Second-order bounds on the occupation of π₄ in pyrazinium

Pyrazinium, C₄H₅N₂⁺, is the planar ring NH–CH–CH–N–CH–CH, numbered 1 to 6 in that order. The ring atoms lie on a circle in the yz plane, with z pointing from its centre to N1 and numbers increasing from +z towards +y, and outside bonds are radial. Its bonds, and their symmetric copies, are N1–C2 = 1.34, C2–C3 = 1.40, C3–N4 = 1.33, N–H = 1.01 and C–H = 1.09 Å. Ĥ is the Coulomb Hamiltonian of 6 π electrons (36 more are frozen) in 6 orbitals: π₁² π₂² π₃² of Hartree–Fock (RHF) in cc-pVDZ, and the 3 virtual π combinations closest to the STO-3G space. Its rounded integrals define a finite-basis problem, not the continuum one. Energies are in Eh, with totals counted from E(RHF) = −263.053 Eh. The Fock levels are π₁ −0.824 (48% on N1), π₂ −0.671 (42% on N4), π₃ −0.569 (27% each on C2 and C6), π₄ −0.073 (29% on N4), π₅ −0.003 (27% each on C3 and C5) and π₆ 0.200. Percentages are uncertified weights of orbitals on atoms and, below, of vectors in excitations i → a of the RHF determinant (only the largest are listed).

ψ is the lowest of 95 ¹A₁ states (in C₂v), and A is the occupation of π₄, the number of electrons in that orbital. Operators are projected on these states. Enclose ⟨A⟩ in ψ with a width quadratic in the error of the trial states φ: configuration interaction truncated by excitation rank. A sharp floor under the second level may be used. Bounds are rounded outwards. Widths are taken from the printed bounds; other table entries, intermediate steps and diagnostics use unrounded values.

As exceptions, shares of the width and ratios quoted in the text come from the printed numbers. The bound s on the sine of φ's angle to ψ is rounded up.

The one-electron matrix of A has the rounded eigenvalues 0 (×5), 1. Filling the unrounded ones from either end with 3 pairs gives A₋ = 0 ≤ A ≤ A₊ = 2. The second ¹A₁ level (34% π₃ → π₅), rounded down, is β = 0.276. A verified Cholesky factorization of Ĥ − β plus a rank-one term proves that only ψ lies below it (this step needs the whole matrix, and is not timed below). Let E and a be the means in φ, r = (Ĥ − E)φ, σ = ‖r‖ and f = (A − a)φ. By Temple and Eckart, the sine of φ's angle to ψ is at most s = σ/√(σ² + (β − E)²).

For x ⊥ φ, subtracting [Ĥ, |x⟩⟨φ| − |φ⟩⟨x|] from A leaves ⟨A⟩ unchanged since ψ is an eigenstate (the hypervirial theorem). In φ, the mean becomes a′ = a − 2⟨r, x⟩ and the spread ρ = ‖f − Kx‖, where K is Ĥ − E projected off φ. Splitting ψ along and across φ then puts ⟨A⟩ between a′ ∓ 2sρ + s²(A∓ − a′ ∓ 2σ‖x‖), and solving Kx ≈ f removes the term linear in s.

CISDTQ has E = −0.0727 and σ = 0.009558, so s = 0.009558/√(0.009558² + 0.3487²) ≈ 0.028. It has a = 0.08423, ‖f‖ = 0.3533 and ⟨r, f⟩ = 0. On f, K has mean 0.78028 and root mean square 0.81407, so the best multiple is x = (0.78028/0.81407²) f = 1.18 f, with ρ = 0.3533×√(1 − (0.78028/0.81407)²) ≈ 0.101. With x minimizing ρ among m vectors f, Kf, …:
m | ms | ρ | ‖x‖ | a′ | 2sρ | lower | upper
0 | – | 0.353 | 0 | 0.08423 | 0.0194 | 0.064 | 0.106
1 | 0.3 | 0.101 | 0.416 | 0.08423 | 0.00552 | 0.078 | 0.092
2 | 1 | 0.0471 | 0.478 | 0.08448 | 0.00258 | 0.0818 | 0.0886
4 | 2 | 0.0128 | 0.510 | 0.08437 | 0.000704 | 0.0835 | 0.0866
8 | 3 | 0.000664 | 0.517 | 0.08437 | 3.64×10⁻⁵ | 0.0842 | 0.0859
16 | 4 | 1.30×10⁻⁶ | 0.517 | 0.08437 | 7.15×10⁻⁸ | 0.0843 | 0.0859

At m = 8 the bounds are 0.08437 − 3.64×10⁻⁵ − 0.000751×(0.084 + 0.0099) and 0.08437 + 3.64×10⁻⁵ + 0.000751×(1.916 + 0.0099). The two terms in ρ are then 4.3% of the width, against 92% at m = 0. The last x is 39% π₂² → π₄², 14% π₂ π₃ → π₄ π₅ and 9.0% π₃² → π₄², and its largest contributions to a′ − a are 0.00011 (π₁² π₂² π₃² → π₄² π₅² π₆²), 1.3×10⁻⁵ (π₁ π₂² π₃² → π₄ π₅² π₆²) and 1.1×10⁻⁵ (π₁² π₂ π₃² → π₄ π₅² π₆²).

Diagonalization gives 0.0844, from which these errors are counted. Each row uses the first m within 15% of its best width, and the last column divides its width by 0.0844, the distance from RHF's 0 to the uncertified true 0.0844 (A₋ or A₊ marks a bound no better than that):
φ | dimension | σ | s | error of a | of the last a′ | width at m = 0 | m used | lower | upper | relative width
RHF | 1 | 0.241 | 0.658 | −0.084 | −0.084 | 0.87 | 0 | A₋ | 0.87 | 10
CISD | 31 | 0.0773 | 0.219 | −0.013 | −0.0045 | 0.31 | 4 | 0.06 | 0.19 | 1.5
CISDT | 64 | 0.0709 | 0.201 | −0.0096 | −0.0033 | 0.29 | 4 | 0.069 | 0.167 | 1.2
CISDTQ | 89 | 0.00956 | 0.0274 | −0.00017 | −2.7×10⁻⁵ | 0.042 | 8 | 0.0842 | 0.0859 | 0.020
CISDTQ5 | 94 | 0.00905 | 0.0260 | −0.00013 | −2.3×10⁻⁵ | 0.039 | 8 | 0.0842 | 0.0858 | 0.019

For RHF the commutator gains less than 15%. From CISD to CISDTQ5, s falls 8.4-fold, the plain width 7.9-fold and the corrected one 81-fold. The largest changes of occupation from RHF are π₂ −0.076, π₃ −0.084, π₄ +0.084, π₅ +0.075 and π₆ +0.035 (uncertified).